42 electrons in a two-dimensional parabolic dot

N = 42 electrons have H = Σ½(pᵢ² + rᵢ²) + ΣV(rᵢⱼ) on ℝ², in oscillator units, with V = 2/r for each of 861 pair distances r. The ratio of the oscillator length to the effective Bohr radius is thus 2. E is the ground-state energy.

Bounds are rounded outwards (lower ones down, upper ones up). Gaps come from the printed numbers.

Filling shells gives 2 × 1 + 4 × 2 + 6 × 3 + 8 × 4 + 10 × 5 + 12 × 6 = 182 for V = 0, of which 181 is internal. Keeping fractions x of the internal kinetic energy and y of the trap leaves 181√(xy).

Tangent: convexity in r² gives 1/r ≥ 3/(2 × 4.65) − r²/(2 × 4.65³). Over 861 pairs that uses 42 × 2/4.65³ = 0.83545 of the trap, so E ≥ 1 + 181√0.16455 + 2583/4.65, at least 629.90.

Pairs: give them 0.2 of the kinetic energy and 0.87 of the trap, as 0.4p²/42 + 0.87r²/84 + 2/r each. Its levels are certified to be at least 0.6711 if even and 0.6715 if odd, and the Young diagram [2²¹] allows the most even pairs, (861 − 399)/2 = 231. So E ≥ 1 + 181√(0.8 × 0.13) + 231 × 0.6711 + 630 × 0.6715 ≥ 637.43. Giving them everything, as Hall and Post do, yields 627.74.

Onsager: centre a countercharge 42 on the centre of mass, ρ = 0, with surface density ∝ √(6.1² − ρ²). In the plane its potential is at least 31.5π(1 − ρ²/74.42)/6.1, and its self-energy is 529.2π/6.1. Spreading each electron on a sphere of radius 6.1/√126 costs at most √126/6.1. As field energy is positive, ΣV + 0.87197 × ½Σρᵢ² ≥ 2 × (408.819 − 77.287) up to rounding, so E ≥ 1 + 181√0.12803 + 663.064, at least 728.82.

From above, take the closed-shell determinant at internal frequency Ω. By relative quanta q, with 1/r in units of √(πΩ/2):
q | pairs | ⟨1/r⟩ | product
0 | 12495/256 | 1 | 48.809
1 | 25011/128 | 1/2 | 97.699
2 | 18081/256 | 1/2 | 35.314
3 | 6363/32 | 3/8 | 74.566
4 | 7455/128 | 3/8 | 21.841
5 | 9009/64 | 5/16 | 43.989
6 | 4557/128 | 5/16 | 11.125
7 | 2331/32 | 35/128 | 19.918
8 | 3843/256 | 35/128 | 4.105
9 | 2835/128 | 63/256 | 5.451
10 | 693/256 | 63/256 | 0.666
The sum is 363.483, so the energy is 1 + 90.5(Ω + 1/Ω) + 911.117√Ω, and Ω = 0.32 gives E ≤ 828.18.

Relative to the shift 828.18 − 182, the gaps are 31% for the tangent, 30% for pairs and 15% for Onsager, so 728.82 ≤ E ≤ 828.18.

For other N:
N | free | tangent point | tangent bound | radius | Onsager | Ω | upper
21 | 65 | 3.75 | 197.87 | 4.95 | 213.01 | 0.36 | 255.81
41 | 176 | 4.6 | 605.24 | 6.05 | 698.77 | 0.32 | 795.37
43 | 189 | 4.7 | 655.27 | 6.15 | 759.73 | 0.32 | 862.11
84 | 516 | 5.8 | 1996.07 | 7.6 | 2436.57 | 0.28 | 2665.72